Weighted clusters for the spin-1/2 XY model on a five-coordinated tetragonal net, J = (1, 0.8, 0.6), Δ = 0

Spins 1/2 sit on an infinite five-coordinated tetragonal net. Its 3D cell has four sites (A1 to A4), and A3(−1,0,0) is A3 shifted by (−1,0,0) cells. Each cell's ten bonds form three symmetry classes:
class 1, J₁ = 1: A1–A2, A3–A4 (making dimers)
class 2, J₂ = 0.8: A1–A3(−1,0,0), A1–A4(−1,−1,−1), A2–A3(0,1,0), A2–A4(0,0,−1) (making squares)
class 3, J₃ = 0.6: A1–A3(−1,0,−1), A1–A4, A2–A3, A2–A4(−1,0,−1) (making chains)
H = Σ J (SˣᵢSˣⱼ + SʸᵢSʸⱼ + Δ SᶻᵢSᶻⱼ) counts each bond once, with Δ = 0 and ħ = 1. Bound the ground-state energy per site, e.

Bounds are rounded outwards (lower ones down, upper ones up). Unless stated otherwise, gaps and percentages come from the printed numbers.

Let t₁, t₂, t₃ be the means of ⟨SˣSˣ + SʸSʸ⟩ over each class and z₁, z₂, z₃ those of ⟨SᶻSᶻ⟩ over each class. Then e = 0.5 t₁ + 0.8 t₂ + 0.6 t₃. One bond splits by its total Sᶻ, with levels −0.5, 0.5, 0 in class 1; −0.4, 0.4, 0 in class 2; −0.3, 0.3, 0 in class 3. Term by term, e ≥ −(1/2) × 0.5 − 0.4 − 0.3 = −0.9500.

Any state bounds e from above. These repeat a unit along the given cell vectors, perhaps with commuting or disjoint gates on top, so that interval arithmetic can evaluate them on the infinite lattice.
optimized unit | repeated by | e ≤
16 unentangled spins | (1,1,2) (1,−1,0) (0,1,−1) | −0.375 + 10⁻⁶
16 spins with 40 commuting gates exp(−iθSᶻSᶻ), one a bond, in local axes | (1,1,2) (1,−1,0) (0,1,−1) | −0.4034
one 16-site cluster | (1,1,2) (1,−1,0) (0,1,−1) | −0.3992
one 16-site cluster joined by one 4-site and four 3-site gates | (1,1,2) (1,−1,0) (0,1,−1) | −0.4062

For Anderson's cluster bound, spread one cell's total couplings, 2 for t₁, 3.2 for t₂, 2.4 for t₃, 0 for z₁, 0 for z₂ and 0 for z₃, over the matching terms in a cluster, to make an operator W. Averaged over its symmetry copies, ⟨W⟩ = 4e in the ground state, so e ≥ λ/4 for its lowest eigenvalue λ. The weights can be tuned, and other terms added with weights that cancel over equivalent places, since neither changes that average. These are five of 38 clusters tried with tuned weights, each the best trade-off of bound and simplicity in its size range, except IV, picked as a weaker contrast:
I, a pentagon with two of its 14 neighbours: A1, A4, A2(0,0,1), A1(0,0,1), A3(−1,0,0), A4(−1,0,0), A2(−1,−1,0)
II, a pentagon with four of its 14 neighbours: A1, A4, A2(0,0,1), A1(0,0,1), A3(−1,0,0), A4(−1,0,0), A2(−1,−1,0), A4(−1,−1,−1), A3(0,0,1)
III, a pentagon with seven of its 14 neighbours: A1, A4, A2(0,0,1), A1(0,0,1), A3(−1,0,0), A4(−1,0,0), A3, A2, A2(−1,−1,0), A4(−1,−1,−1), A3(0,0,1), A3(0,1,1)
IV, a class-1 bond with its eight neighbours and two further sites: A1, A2, A3(−1,0,0), A3(0,1,0), A4(0,0,−1), A4(−1,−1,−1), A1(1,1,0), A2(−1,−1,0), A3, A4, A3(−1,0,−1), A4(−1,0,−1)
V, a class-1 bond with its eight neighbours and four further sites: A1, A2, A3, A4, A3(−1,0,−1), A4(−1,0,−1), A3(−1,0,0), A3(0,1,0), A4(0,0,−1), A4(−1,−1,−1), A1(0,0,−1), A2(−1,0,0), A2(0,−1,0), A1(1,1,1)

The table has certified lower bounds on e, with the number of free weights in brackets. The gap is from a row's best bound to the best trial state's energy, relative to that energy's magnitude, 0.4062.
cluster | sites | bonds by class | equal weights | tuned weights | added pair terms | added four-site terms | gap | seconds
I | 7 | 2+3+3 | −0.5015 | −0.4794 (10) | −0.4664 (22) | −0.4661 (92) | 15% | 0.7
II | 9 | 2+5+4 | −0.5205 | −0.4761 (16) | −0.4525 (38) | not run | 11% | 1
III | 12 | 4+6+5 | −0.5248 | −0.4637 (24) | −0.4378 (88) | not run | 7.8% | 17
IV | 12 | 3+8+4 | −0.5744 | −0.5400 (4) | −0.4376 (8) | not run | 7.7% | 2
V | 14 | 3+8+8 | −0.4831 | −0.4485 (6) | −0.4407 (16) | not run | 8.5% | 8
On IV, tuned weights close 20% of the gap from −0.5744 and added pair terms 61%.

Number the sites of V from 1 to 14. Each row's terms share its weight evenly.
for | terms | equal weight | mean in a ground state of that W | tuned weight
t₁ | 1–2 | 2/3 | −0.368 | 1.94
t₁ | 3–4, 5–6 | 4/3 | −0.427 | 0.06
t₂ | 1–7, 1–10, 2–8, 2–9 | 1.6 | −0.204 | 1.9
t₂ | 3–13, 4–14, 5–11, 6–12 | 1.6 | −0.195 | 1.3
t₃ | 1–4, 1–5, 2–3, 2–6 | 1.2 | −0.030 | 1.46
t₃ | 7–12, 8–14, 9–11, 10–13 | 1.2 | −0.369 | 0.94
z₁ | 1–2 | 0 | −0.134 | −0.33
z₁ | 3–4, 5–6 | 0 | −0.185 | 0.33
z₂ | 1–7, 1–10, 2–8, 2–9 | 0 | −0.051 | 0.84
z₂ | 3–13, 4–14, 5–11, 6–12 | 0 | −0.053 | −0.84
z₃ | 1–4, 1–5, 2–3, 2–6 | 0 | −0.004 | 0.36
z₃ | 7–12, 8–14, 9–11, 10–13 | 0 | −0.151 | −0.36
Equal weights let t₃ be −0.369 on 7–12 but −0.030 on the equivalent 1–4. Tuning gives these two terms the weights 0.24 and 0.37, and both means become −0.129 in a mixture of the tuned W's lowest states. For total Sᶻ = 0, 1, 2, 3, 4, W's lowest levels are −1.7939, −1.7849, −1.7675, −1.7307, −1.6564, and no other sector goes below the least of them. With these rounded weights, interval Cholesky factorization proves W ≥ −1.7939, so e ≥ −0.4485.

That optimum still tells apart operators that the lattice makes equivalent. Added terms equalize the sets (a), (b) and (c) in turn, each the best of up to four tried, using four of the ten further free weights.
set | added terms | mean just before its turn | weight
(a) | SˣSˣ + SʸSʸ on 1–12, 1–13, 2–11, 2–14 | 0.004 | −0.38
(a) | SˣSˣ + SʸSʸ on 3–9, 4–7, 5–10, 6–8 | 0.095 | 0.74
(a) | SˣSˣ + SʸSʸ on 3–10, 4–8, 5–9, 6–7 | −0.027 | −0.36
(b) | SˣSˣ + SʸSʸ on 1–11, 1–14, 2–12, 2–13 | 0.001 | −0.3
(b) | SˣSˣ + SʸSʸ on 3–8, 4–10, 5–7, 6–9 | 0.008 | 0.3
(c) | SˣSˣ + SʸSʸ on 1–8, 1–9, 2–7, 2–10 | 0.212 | 0.11
(c) | SˣSˣ + SʸSʸ on 3–14, 4–13, 5–12, 6–11 | 0.205 | −0.11
The twelve earlier weights are now 2.12, −0.12, 3, 0.2, 2.25, 0.15, −0.33, 0.33, 0.05, −0.05, −0.02, 0.02. With this rounding, W ≥ −1.7644, so e ≥ −0.4411, a gain of 0.0074. With unrounded weights, the three steps bring 96%, 3% and 1% of the gain. The table's −0.4407 comes from a separate certificate, with all 16 free weights tuned to seven decimals.

The best lower bound is the table's entry for IV with added pair terms, whose certificate isn't printed. So −0.4376 ≤ e ≤ −0.4062, which is 0.0312 to 0.0626 below the unentangled state's −0.375. Diagonalizing 16 sites with periods (1,1,2) (1,−1,0) (0,1,−1) gives an uncertified −0.4278.
uncertified mean | optimum of cluster IV | best trial state | difference × coefficient in e
t₁ | −0.3349 | −0.3051 | 0.0149
t₂ | −0.2302 | −0.2181 | 0.0097
t₃ | −0.1432 | −0.1320 | 0.0067
z₁ | −0.0991 | −0.0657 | 0.0000
z₂ | −0.0525 | −0.0345 | 0.0000
z₃ | −0.0222 | −0.0109 | 0.0000
The last column adds up to 0.0313, which differs from cluster IV's gap of 0.0314 owing to rounding.

Retuning cluster III, without added terms, at other values of Δ gives these bounds, beside some of its uncertified means:
Δ | e ≥ | z₁ | z₂ | z₃
−0.6 | −0.4047 | −0.07 | −0.04 | −0.02
−0.4 | −0.4216 | −0.08 | −0.05 | −0.03
−0.2 | −0.4414 | −0.08 | −0.05 | −0.04
0.2 | −0.4889 | −0.10 | −0.07 | −0.05
0.4 | −0.5170 | −0.11 | −0.07 | −0.06
0.8 | −0.5846 | −0.13 | −0.10 | −0.08
Used as a trial state at another Δ, the original ground state has energy e + (0.5 z₁ + 0.8 z₂ + 0.6 z₃)(Δ), which can't be below that row's bound. Since e ≤ −0.4062, Δ = 0.8 gives 0.5 z₁ + 0.8 z₂ + 0.6 z₃ ≥ (−0.5846 + 0.4062)/0.8 ≥ −0.223 and Δ = −0.6 gives 0.5 z₁ + 0.8 z₂ + 0.6 z₃ ≤ (−0.4047 + 0.4062)/(−0.6) ≤ −0.002.